Bound states of a network with six attractive vertices and two leads

The wires are AB, BC, CE, CF, EH, FG, HK, JL of length 1; AC, BD, GI, IJ of length 2. Half-infinite leads start at B and K. A continuous ψ has the energy ∫ψ′² + Σαψ(vertex)², with α = −1 at G and H; α = −1/2 at A, C, D and J; α = 0 at B and L; α = 1 at E; α = 2 at I and K; α = 3 at F. Count the levels λ = −κ² below the continuum, and bound them.

Bounds on λ and κ are rounded outwards (lower ones down, upper ones up), and for the supersolution κ coth κℓ is rounded down and κ/sinh κℓ up. Percentages and factors come from the printed bounds, and are rounded up.

For given vertex values, named after the vertices, the least energy is approached with ψ linear on the wires and nearly constant on the leads:

A² + 5B²/2 + 3C² + 3E² + 5F² + G²/2 + H² + 3I² + J² + 3K² + L² − 2AB − AC − 2BC − BD − 2CE − 2CF − 2EH − 2FG − GI − 2HK − IJ − 2JL
= 3(K − H/3)² + (2/3)(H − 3E/2)² + (3/2)(E − 2C/3)² + (L − J)² + (A − B − C/2)² + (3/2)(B − C − D/3)² − (1/6)(D + 3C)² + (25/12)(C − 12F/25)² + (113/25)(F − 25G/113)² + (63/226)(G − 113I/63)² + (265/126)(I − 63J/265)² − (63/530)J².

With two negative squares, there are exactly two negative levels.

Cutting every wire at its midpoint lowers all levels, and forcing ψ = 0 at a vertex's neighbours raises the lowest. Either way, each attractive vertex is left at the centre of a star, whose κ solves one equation.

vertex | cut star | pinned star
A, J | κ[tanh(κ/2) + tanh(κ)] = 1/2, κ ≤ 0.602 | unbound: Σ1/ℓ = 3/2 ≥ 1/2
C | κ[3 tanh(κ/2) + tanh(κ)] = 1/2, κ ≤ 0.456 | unbound: Σ1/ℓ = 7/2 ≥ 1/2
D | κ[tanh(κ)] = 1/2, κ ≤ 0.772 | unbound: Σ1/ℓ = 1/2 ≥ 1/2
G | κ[tanh(κ/2) + tanh(κ)] = 1, κ ≤ 0.888 | unbound: Σ1/ℓ = 3/2 ≥ 1
H | κ[2 tanh(κ/2)] = 1, κ ≤ 1.044 | unbound: Σ1/ℓ = 2 ≥ 1

So λ₁ ≥ −1.09. No pinned star binds, though the network does.

For given vertex values, the least energy plus κ²∫ψ² is a quadratic form. Its matrix Q has the diagonal α + κ×(leads) + Σκ coth κℓ and the off-diagonals −κ/sinh κℓ. At κ = 0.45, (κ coth κℓ, κ/sinh κℓ) is (1.066, 0.968) for ℓ = 1; (0.628, 0.439) for ℓ = 2. Rounded down and applied to (16, 15, 9, 52, 5, 3, 5, 6, 1, 2, 2, 2), Q gives

A: 1.194×16 − 0.968×15 − 0.439×9 = 0.633
B: 3.210×15 − 0.968×(16 + 9) − 0.439×52 = 1.122
C: 3.326×9 − 0.439×16 − 0.968×(15 + 5 + 3) = 0.646
D: 0.128×52 − 0.439×15 = 0.071
E: 3.132×5 − 0.968×(9 + 6) = 1.14
F: 5.132×3 − 0.968×(9 + 5) = 1.844
G: 0.694×5 − 0.968×3 − 0.439×1 = 0.127
H: 1.132×6 − 0.968×(5 + 2) = 0.016
I: 3.256×1 − 0.439×(5 + 2) = 0.183
J: 1.194×2 − 0.439×1 − 0.968×2 = 0.013
K: 3.516×2 − 0.968×6 = 1.224
L: 1.066×2 − 0.968×2 = 0.196

Such a positive vector with no negative row (a supersolution) makes Q positive semidefinite, so λ₁ ≥ −0.2025. In general Q has one negative pivot for each level below −κ². Take the pivots from A to L.

At κ = 0.434 they are 1.18, 2.38, 2.40, 0.012, 1.90, 3.11, 0.380, 0.405, 2.60, 1.11, 1.05, 0.207, and at 0.433 the negative one is K's −0.0051, so −0.18836 ≤ λ₁ ≤ −0.18748.
At κ = 0.242 they are 1.06, 1.89, 1.78, −0.159, 2.75, 4.72, 0.350, 0.678, 2.41, 0.962, 1.82, 3.5×10⁻⁵, and at 0.241 the negative ones are D's −0.16 and L's −0.00094, so −0.05857 ≤ λ₂ ≤ −0.05808.

Against those upper bounds, κ² of the deepest cut stars overstates the binding energies by at most a factor of 5.9 and a factor of 14, and the supersolution, with κ set just above the numerical ground state's, overstates the first by at most 8.1%.